The zero-point energy of springs on a hexagon

Each site has a position x and a momentum p = −i∂/∂x. Enclose the lowest eigenvalue E₀ of
  (a) 2H = Σ pᵢ² + 4x₁² + x₂² + x₃² + x₄² + x₅² + 4x₆² + (x₁ − x₂)² + 4(x₁ − x₆)² + (x₂ − x₃)² + (x₃ − x₄)² + (x₄ − x₅)² + (x₅ − x₆)²
  (b) 2H = Σ pᵢ² + x₁² + x₂² + x₃² + x₄² + x₅² + x₆² + 3(x₁ − x₂)² + 3(x₁ − x₆)² + 3(x₂ − x₃)² + 3(x₃ − x₄)² + 3(x₄ − x₅)² + 3(x₅ − x₆)²

Bounds are rounded outwards (lower ones down, upper ones up), and the rounded matrix W has its diagonal lowered where the proof needs it. Percentages come from the rounded numbers as printed.

(a) The potential is xᵀKx/2, with K = [[9, −1, 0, 0, 0, −4], [−1, 3, −1, 0, 0, 0], [0, −1, 3, −1, 0, 0], [0, 0, −1, 3, −1, 0], [0, 0, 0, −1, 3, −1], [−4, 0, 0, 0, −1, 9]]. Dropping the springs gives E₀ ≥ 4, and a product of Gaussians gives E₀ ≤ ½Σ√Kᵢᵢ = 3 + 2√3 ≤ 6.4642. The exact answer is ½ tr √K, so let W be a rounded, symmetric √K. With A = ∇ + Wx and R = K − W², 2H = A†·A + ΣWᵢᵢ + xᵀRx. If R is diagonally dominant then R ⪰ 0, and ½ tr W is a lower bound. The energy of the state exp(−xᵀWx/2) exceeds that by ¼ tr(RW⁻¹), which is at most (tr R)/(4w) if W ⪰ w > 0.

Take W = [[2.8, −0.2, 0, 0, 0, −0.7], [−0.2, 1.5, −0.3, 0, 0, 0], [0, −0.3, 1.6, −0.3, 0, 0], [0, 0, −0.3, 1.6, −0.3, 0], [0, 0, 0, −0.3, 1.5, −0.2], [−0.7, 0, 0, 0, −0.2, 2.8]].
Then R = [[0.63, −0.14, −0.06, 0, −0.14, −0.08], [−0.14, 0.62, −0.07, −0.09, 0, −0.14], [−0.06, −0.07, 0.26, −0.04, −0.09, 0], [0, −0.09, −0.04, 0.26, −0.07, −0.06], [−0.14, 0, −0.09, −0.07, 0.62, −0.14], [−0.08, −0.14, 0, −0.06, −0.14, 0.63]], whose diagonal dominates by 0.21, 0.18, 0, 0, 0.18, 0.21. So E₀ ≥ 5.9. Gershgorin's discs give w = 1, and E₀ ≤ 5.9 + 3.02/(4·1) = 6.655, which does not improve on the earlier upper bound.

Take W = [[2.86, −0.22, −0.02, 0, −0.04, −0.68], [−0.22, 1.64, −0.3, −0.02, 0, −0.04], [−0.02, −0.3, 1.62, −0.3, −0.02, 0], [0, −0.02, −0.3, 1.62, −0.3, −0.02], [−0.04, 0, −0.02, −0.3, 1.64, −0.22], [−0.68, −0.04, 0, −0.02, −0.22, 2.86]].
Then R = [[0.3076, −0.0432, 0.0228, −0.036, 0.03, −0.128], [−0.0432, 0.17, −0.0324, −0.0256, −0.0296, 0.03], [0.0228, −0.0324, 0.1948, −0.04, −0.0256, −0.036], [−0.036, −0.0256, −0.04, 0.1948, −0.0324, 0.0228], [0.03, −0.0296, −0.0256, −0.0324, 0.17, −0.0432], [−0.128, 0.03, −0.036, 0.0228, −0.0432, 0.3076]], whose diagonal dominates by 0.0476, 0.0092, 0.038, 0.038, 0.0092, 0.0476. So E₀ ≥ 6.12. Gershgorin's discs give w = 0.98, and E₀ ≤ 6.12 + 1.3448/(4·0.98) ≤ 6.4631.

Hence 6.12 ≤ E₀ ≤ 6.4631, a gap of 14% of the upper bound on what the springs add (6.4631 − 4 = 2.4631). Numerically (uncertified) E₀ ≈ 6.2794, so the upper bound has 54% of the slack.

(b) Now K = [[7, −3, 0, 0, 0, −3], [−3, 7, −3, 0, 0, 0], [0, −3, 7, −3, 0, 0], [0, 0, −3, 7, −3, 0], [0, 0, 0, −3, 7, −3], [−3, 0, 0, 0, −3, 7]]. Without springs, E₀ ≥ 3, and a product of Gaussians gives E₀ ≤ ½Σ√Kᵢᵢ = 3√7 ≤ 7.9373.

Keeping only the diagonal and the bonds, take W = [[2.2, −0.6, 0, 0, 0, −0.6], [−0.6, 2.2, −0.6, 0, 0, 0], [0, −0.6, 2.2, −0.6, 0, 0], [0, 0, −0.6, 2.2, −0.6, 0], [0, 0, 0, −0.6, 2.2, −0.6], [−0.6, 0, 0, 0, −0.6, 2.2]].
Then R = [[1.44, −0.36, −0.36, 0, −0.36, −0.36], [−0.36, 1.44, −0.36, −0.36, 0, −0.36], [−0.36, −0.36, 1.44, −0.36, −0.36, 0], [0, −0.36, −0.36, 1.44, −0.36, −0.36], [−0.36, 0, −0.36, −0.36, 1.44, −0.36], [−0.36, −0.36, 0, −0.36, −0.36, 1.44]], whose diagonal dominates by 0, 0, 0, 0, 0, 0. So E₀ ≥ 6.6. Gershgorin's discs give w = 1, and E₀ ≤ 6.6 + 8.64/(4·1) = 8.76, which does not improve on the earlier upper bound.

Take W = [[2.45, −0.65, −0.1, −0.05, −0.1, −0.65], [−0.65, 2.45, −0.65, −0.1, −0.05, −0.1], [−0.1, −0.65, 2.45, −0.65, −0.1, −0.05], [−0.05, −0.1, −0.65, 2.45, −0.65, −0.1], [−0.1, −0.05, −0.1, −0.65, 2.45, −0.65], [−0.65, −0.1, −0.05, −0.1, −0.65, 2.45]].
Then R = [[0.13, 0.045, −0.0075, −0.015, −0.0075, 0.045], [0.045, 0.13, 0.045, −0.0075, −0.015, −0.0075], [−0.0075, 0.045, 0.13, 0.045, −0.0075, −0.015], [−0.015, −0.0075, 0.045, 0.13, 0.045, −0.0075], [−0.0075, −0.015, −0.0075, 0.045, 0.13, 0.045], [0.045, −0.0075, −0.015, −0.0075, 0.045, 0.13]], whose diagonal dominates by 0.01, 0.01, 0.01, 0.01, 0.01, 0.01. So E₀ ≥ 7.35. Gershgorin's discs give w = 0.9, and E₀ ≤ 7.35 + 0.78/(4·0.9) = 227/30 ≤ 7.5667.

Hence 7.35 ≤ E₀ ≤ 7.5667, a gap of 4.7% of the upper bound on what the springs add (7.5667 − 3 = 4.5667). Numerically E₀ ≈ 7.4651, so the lower bound has 53% of the slack.